Bounds on the size of Ar¹⁶⁺ in its 2³S state

Ar¹⁶⁺ has H = −½∇₁² − ½∇₂² − 18/r₁ − 18/r₂ + 1/r₁₂, in atomic units, in the continuum, with a fixed nucleus. ψ is its lowest ³S state, 2³S. Enclose ⟨r₁ + r₂⟩ and ⟨r₁² + r₂²⟩, using Hylleraas trial functions φ: exponentials times polynomials in r₁, r₂ and r₁₂, integrated in interval arithmetic. Bounds are rounded outwards. Widths are taken from the printed bounds; other table entries, intermediate steps and diagnostics use unrounded values.

Temple's L is rounded down. The table's values of τ are rounded up.

Dropping the repulsion lowers every level, so the second ³S level of Ar¹⁶⁺ is above the bare 1s3s energy, β = −162(1 + 1/9) = −180. The 286-term function has the energy U = −199.1649749697 and variance 2.37×10⁻⁶, so Temple gives L = U − 2.37×10⁻⁶/19.16 ≈ −199.164975094.

φ = exp(−17.5r₁ − 5r₂) − (1 ↔ 2) has E ≈ −197.4748, so by Eckart its angle to the 2³S state has tan θ ≤ τ = √((E − L)/(β − E)) = √(1.6901/17.475) ≈ 0.3110. Expanding ⟨ψ|A|φ⟩ about either state shows that their means differ by at most τ(Δ + Δ_ψ), with Δ and Δ_ψ the standard deviations of A in φ and ψ. For A ≥ 0, Cauchy–Schwarz also gives Weinhold's ⟨A⟩ ≥ (a − τΔ)²/(a(1 + τ²)). The gap limits Δ_ψ: Aψ holds the excitation energy ½⟨|∇A|²⟩, so Δ_ψ² ≤ ⟨|∇A|²⟩/(2(β − U)).

For A = r₁ + r₂, φ's direct term is 27/70 and its exchange term −0.08812, over a norm of 1 − 0.3305, so the mean is a ≈ 0.4445, with Δ = 0.1794. Here |∇A|² = 2, so Δ_ψ² ≤ 1/19.16, and ⟨A⟩ ≤ 0.4445 + 0.3110×(0.1794 + 0.2284) ≈ 0.572. From below, ⟨A⟩ ≥ (0.4445 − 0.3110×0.1794)²/(0.4445×1.0967) ≈ 0.3099.

For A = r₁² + r₂², φ's direct term is 159/1225 and its exchange term −0.01567, over a norm of 1 − 0.3305, so the mean is a ≈ 0.1705, with Δ = 0.1632. Here |∇A|² = 4A, so Δ_ψ² ≤ 0.1044X for the unknown X = ⟨A⟩. Then X ≤ 0.2212 + 0.1005√X, and X ≤ 0.2738. From below, ⟨A⟩ ≥ (0.1705 − 0.3110×0.1632)²/(0.1705×1.0967) ≈ 0.0766.

Each row takes the same L, and all terms up to a total degree, with the exponents (18, 8.5) from degree 1 and (20, 11) from degree 6. The coefficients minimize E, but at degree 1 they are then rounded to two digits:
degree | terms | seconds | E − L | τ | ⟨r₁ + r₂⟩ in φ | in ψ | ⟨r₁² + r₂²⟩ in φ | in ψ
0 | 1 | 0.70 (mostly shared set-up) | 1.69 | 0.311 | 0.4445 | [0.309, 0.572] | 0.1705 | [0.076, 0.274]
1 | 4 | 0.16 | 0.00421 | 0.0149 | 0.4302 | [0.4258, 0.4357] | 0.1496 | [0.1462, 0.1532]
2 | 10 | 0.20 | 2.13×10⁻⁵ | 0.00106 | 0.4273 | [0.42695, 0.42765] | 0.1471 | [0.14690, 0.14739]
3 | 20 | 0.23 | 3.99×10⁻⁶ | 0.000457 | 0.4273 | [0.42713, 0.42744] | 0.1471 | [0.14704, 0.14726]
4 | 35 | 0.41 | 1.19×10⁻⁶ | 0.000250 | 0.42726 | [0.42719, 0.42736] | 0.14715 | [0.14709, 0.14721]
6 | 84 | 2.1 | 2.60×10⁻⁷ | 0.000117 | 0.42726 | [0.427231, 0.427308] | 0.14715 | [0.147119, 0.147173]
8 | 165 | 5.2 | 1.25×10⁻⁷ | 8.09×10⁻⁵ | 0.42726 | [0.427241, 0.427295] | 0.14715 | [0.147127, 0.147165]
10 | 286 | 18 | 1.24×10⁻⁷ | 8.04×10⁻⁵ | 0.42726 | [0.427241, 0.427295] | 0.14715 | [0.147128, 0.147165]

The last intervals are 0.013% and 0.025% of their middles wide. From degree 8 on, most of E − L is Temple's own gap U − L, so that only a better L would help much. The largest function's spreads are 0.142 and 0.110, against the bounds on Δ_ψ of 0.229 and 0.124. What follows uses the last row. Without the repulsion, ⟨r₁² + r₂²⟩ would be 5/36, so the repulsion multiplies it by [1.05932, 1.05959]. The standard deviation of r₁ lies in [0.167089, 0.167179].